Ground-state bootstrap of a Kerr oscillator with two-photon driving

A bosonic mode a has, with no cut-off on the number of quanta,
  H = a†²a² + 2a†a − (a†² + a²).
Bound its lowest eigenvalue E₀ on both sides.

Bounds, including derived ones, are rounded outwards (lower ones down, upper ones up). Widths and growth factors come from the printed numbers, and keep two significant digits.

Means are taken in a ground state, averaged over a → −a and complex conjugation, so they are real. The equation of motion is
  [a, H] = 2a†a² − 2a† + 2a
For y(m, n) = ⟨a†ᵐaⁿ⟩, stationarity is the recursion
  2(m − n) y(m + 1, n + 1) + 2n y(m + 1, n − 1) + (m − n)(m + n + 1) y(m, n) − 2m y(m − 1, n + 1) + n(n − 1) y(m, n − 2) − m(m − 1) y(m − 2, n) = 0
Some of its first cases, as ⟨[O, H]⟩ = 0, are
  O = a²: 4⟨a†a³⟩ + 6⟨a²⟩ − 4⟨a†a⟩ − 2 = 0
  O = a†a³: 4⟨a†²a⁴⟩ + 2⟨a⁴⟩ + 10⟨a†a³⟩ − 6⟨a†²a²⟩ − 6⟨a†a⟩ = 0
  O = a⁴: 8⟨a†a⁵⟩ + 20⟨a⁴⟩ − 8⟨a†a³⟩ − 12⟨a²⟩ = 0
  O = a†a⁵: 8⟨a†²a⁶⟩ + 2⟨a⁶⟩ + 28⟨a†a⁵⟩ − 10⟨a†²a⁴⟩ − 20⟨a†a³⟩ = 0
No operator lowers the ground energy, so ⟨O†[H, O]⟩ ≥ 0:
  O = a: −2⟨a†²a²⟩ + 2⟨a²⟩ − 2⟨a†a⟩ ≥ 0
  O = a†: 2⟨a†²a²⟩ − 2⟨a²⟩ + 6⟨a†a⟩ + 2 ≥ 0
  O = a†a: 4⟨a²⟩ ≥ 0
  O = a²: −4⟨a†³a³⟩ + 4⟨a†a³⟩ − 6⟨a†²a²⟩ + 2⟨a²⟩ ≥ 0
  O = a†²: 4⟨a†³a³⟩ − 4⟨a†a³⟩ + 30⟨a†²a²⟩ − 10⟨a²⟩ + 48⟨a†a⟩ + 12 ≥ 0

For a short certificate, H equals −0.37 + Σ v†Gv, where the positive pivots of G's Gaussian elimination show that it is a sum of squares:
  v = (a², 1), G = [1, −0.39; −0.39, 0.16], pivots ≈ 1.0, 0.0079
    v†Gv = a†²a² − 0.39(a†² + a²) + 0.16
  v = (a, a†), G = [1.79, −0.61; −0.61, 0.21], pivots ≈ 1.8, 0.0021
    v†Gv = −0.61(a†² + a²) + 2a†a + 0.21
So E₀ ≥ −0.37.

By themselves, squares O†O with O above degree 2 add nothing, since their leading terms can't cancel. They count in the rows that impose both ⟨O†O⟩ ≥ 0 and ⟨O†[H, O]⟩ ≥ 0. The table has the least and greatest ⟨H⟩ that the constraints allow, for all O up to a degree, from exactly checked semidefinite duals. The width between them is relative to 0.349, the best upper bound's gain over the best coherent state, whose energy is about 0.

constraints | free moments | lower | upper | width | seconds
squares only | 5 | −0.360 | none | — | 0.01
both, degree 2 | 5 | −0.360 | −0.301 | 0.17 | 0.03
both, degree 3 | 7 | −0.3486040 | −0.348565 | 1.1×10⁻⁴ | 0.05
both, degree 4 | 9 | −0.348602400 | −0.348602399 | 2.9×10⁻⁹ | 0.06

A trial state with 70 oscillator states gives E₀ ≤ −0.348602399. With constraints left out at degree 3, each bound's distance from the opposite end of the best interval, [−0.348602400, −0.348602399], grows by the factor in brackets:

restriction | lower | upper
O above degree 2 only annihilates | −0.3567 (×5100) | −0.302 (×1200)
O above degree 2 has at most one creation operator | −0.3486061 (×2.3) | −0.305 (×1200)
⟨O†[H, O]⟩ ≥ 0 only to degree 2, stationarity kept | −0.3486040 (×1.0) | −0.305 (×1200)
⟨O†O⟩ only to degree 2 | −0.3564 (×4900) | −0.34802 (×16)

With ⟨H⟩ at most the trial state's energy, the constraints bound other means, beside uncertified values.

mean of | certified at degree 3 | an optimum with squares only
a†a | [0.12166, 0.12168] | 0.13
a†²a² | [0.13667, 0.13668] | 0.15
a†² + a² | [0.72859, 0.72863] | 0.77

The vacuum gives E₀ ≤ 0. On the Fock states |0⟩, |2⟩, |4⟩,
  H = [0, −√2, 0; −√2, 6, −2√3; 0, −2√3, 20],
and the vector (1, 0.25, 0.04) gives E₀ ≤ −0.3471. The ratio ⟨a†²a²⟩/⟨a†a⟩² is in [9.2307, 9.2345], so the quanta are bunched. The variance of i(a† − a) is in [0.5146, 0.5148], below the vacuum's 1.